Ground-state phase diagram of the Ising model on the Cairo pentagonal lattice

The infinite Cairo pentagonal lattice has sites (0,0), (4,4) of type A and (1,−3), (−3,−1), (3,1), (−1,3) of type B, repeated with periods (8,0) and (0,8), with metric R² = x² + y². Each site has a spin σ = ±1, and H = Σ J σᵢσⱼ, counting each pair once, with couplings labelled by symmetry class.

class | R² | example | pairs per site
1 | 8 | (5,−1) to (3,1), B–B | 1/3
2 | 10 | (0,0) to (3,1), A–B | 4/3
3 | 20 | (3,1) to (−1,3), B–B | 4/3
6 | 40 | (−3,−1) to (3,1), B–B | 2/3

Bound the ground-state energy per site, E₀, for all real J₁, J₂, J₃ and J₆.

With spatial averages C = ⟨σᵢσⱼ⟩, the energy per site is E = (1/3)J₁C₁ + (4/3)J₂C₂ + (4/3)J₃C₃ + (2/3)J₆C₆. An inequality that holds in every state of a small cluster can be averaged over all the cluster's symmetry images. That makes it a linear constraint on these moments in any configuration, periodic or not. Below, a, b, c, … are the values on a cluster's sites, in order, and brackets give the classes of their pairs.

On the straight row a (−3,−1), b (0,0), c (3,1) [ab, bc in class 2; ac in 6], ⟨(a−b+c)²⟩ = 3 − 4C₂ + 2C₆ ≥ 1, as the sum is odd, so L₁ = 1 − 2C₂ + C₆ ≥ 0.
On the right triangle a (0,0), b (3,1), c (−1,3) [ab, ac in 2; bc in 3], (b+c−a)² ≥ 1 gives L₂ = 1 − 2C₂ + C₃ ≥ 0.
On (1,−3), (3,1), (−1,3) [ab, bc in 3; ac in 6], (a−b+c)² ≥ 1 gives L₃ = 1 − 2C₃ + C₆ ≥ 0.
On the sites of L₁, (a+b+c)² ≥ 1 gives L₄ = 1 + 2C₂ + C₆ ≥ 0.
On the sites of L₂, (a+b+c)² ≥ 1 gives L₅ = 1 + 2C₂ + C₃ ≥ 0.
On (3,1), (−1,3), (1,5) [bc in 1; ab, ac in 3], (b+c−a)² ≥ 1 gives L₆ = 1 + C₁ − 2C₃ ≥ 0.
On the sites of L₆, (a+b+c)² ≥ 1 gives L₇ = 1 + C₁ + 2C₃ ≥ 0.
On the centred square a (1,−3), b (−3,−1), c (0,0), d (3,1), e (−1,3) [ac, bc, cd, ce in 2; ab, ad, be, de in 3; ae, bd in 6], ⟨(a+b−c+d+e)²⟩ = 5 − 8C₂ + 8C₃ + 4C₆ ≥ 1, so L₈ = 1 − 2C₂ + 2C₃ + C₆ ≥ 0.
On the sites of L₈, ⟨(a+b+c+d+e)²⟩ = 5 + 8C₂ + 8C₃ + 4C₆ ≥ 1, so L₉ = 1 + 2C₂ + 2C₃ + C₆ ≥ 0.

These, with the obvious 1 − C₁ ≥ 0 and 1 − C₆ ≥ 0, enclose a polytope with 11 vertices. As E is linear, its least value at a vertex bounds E₀ from below.

vertex | k with Lₖ = 0 | C₁ | C₂ | C₃ | C₆ | E
I | 1, 2, 3, 6 | 1 | 1 | 1 | 1 | (J₁ + 4J₂ + 4J₃ + 2J₆)/3
II | 2, 5, 7, 8, 9 | 1 | 0 | −1 | 1 | (J₁ − 4J₃ + 2J₆)/3
III | 3, 4, 5, 6 | 1 | −1 | 1 | 1 | (J₁ − 4J₂ + 4J₃ + 2J₆)/3
IV | 1, 3, 4, 6, 7, 8, 9 | −1 | 0 | 0 | −1 | (−J₁ − 2J₆)/3
V | 1, 2, 8 | 1 | 1/2 | 0 | 0 | (J₁ + 2J₂)/3
VI | 1, 3, 4, 8, 9 | 1 | 0 | 0 | −1 | (J₁ − 2J₆)/3
VII | 4, 5, 9 | 1 | −1/2 | 0 | 0 | (J₁ − 2J₂)/3
VIII | 2, 6, 7 | −1 | 1/2 | 0 | 1 | (2J₂ + 2J₆ − J₁)/3
IX | 1, 2, 6, 7, 8 | −1 | 1/2 | 0 | 0 | (2J₂ − J₁)/3
X | 5, 6, 7 | −1 | −1/2 | 0 | 1 | (2J₆ − J₁ − 2J₂)/3
XI | 4, 5, 6, 7, 9 | −1 | −1/2 | 0 | 0 | (−J₁ − 2J₂)/3

Periodic structures realize these:
I: σ = +1 everywhere.
II: σ = −1 only where x + y ≡ 2 mod 4 (6-site cell).
III: σ = +1 on type A and σ = −1 on type B.
IV: σ = −1 only where x ≡ 0, 5, 7 mod 8 (6-site cell).
V: σ = −1 only where x + y ≡ 4 mod 16 (12-site cell).
VI: σ = +1 only where x + y ≡ 2, 6, 12 mod 16 (12-site cell).
VII: σ = −1 only where x + y ≡ 2, 4, 6, 10, 14 mod 16 (12-site cell).
VIII: σ = −1 only where x + 3y ≡ 0, 6, 10 mod 16 (12-site cell).
IX: σ = −1 only at (1,−3), (0,0), (−5,1), (3,1), (−1,3), (−4,4), with periods (8,8), (8,−8) (12-site cell).
X: σ = −1 only at (1,−3), (5,−1), (−5,1), (−1,3), (4,4), with periods (8,8), (8,−8) (12-site cell).
XI: σ = −1 only at (1,−3), (5,−1), (0,0), (−5,1), (4,4), (1,5), with periods (8,8), (8,−8) (12-site cell).

As all 11 are realized, the bound is always exact. A realized vertex is a ground state wherever no adjacent vertex (in brackets) is lower, for example:
IX: J₁ + J₂ + 2J₃ + J₆ ≥ 0 (I), J₁ + J₆ ≥ J₂ + 2J₃ (II), J₂ + J₆ ≤ 0 (IV), J₁ ≥ 0 (V), J₆ ≥ 0 (VIII).
X: J₁ + J₂ ≥ 2J₃ (II), J₁ + 2J₃ ≥ J₂ (III), J₂ ≥ 0 (VIII), J₆ ≤ 0 (XI).
XI: J₁ + J₂ + J₆ ≥ 2J₃ (II), J₁ + 2J₃ + J₆ ≥ J₂ (III), J₂ ≥ J₆ (IV), J₁ ≥ 0 (VII), J₆ ≥ 0 (X).

The last table starts from the box in which each moment has its own range, and admits the Lₖ by cluster size. It counts the region's vertices and those that a structure realizes. The searches whose results were kept took 0.4 s.

inequalities | vertices | realized | relative volume
none | 16 | 2 | 7.38
up to 3 sites | 10 | 9 | 1.15
up to 5 sites | 11 | 11 | 1.00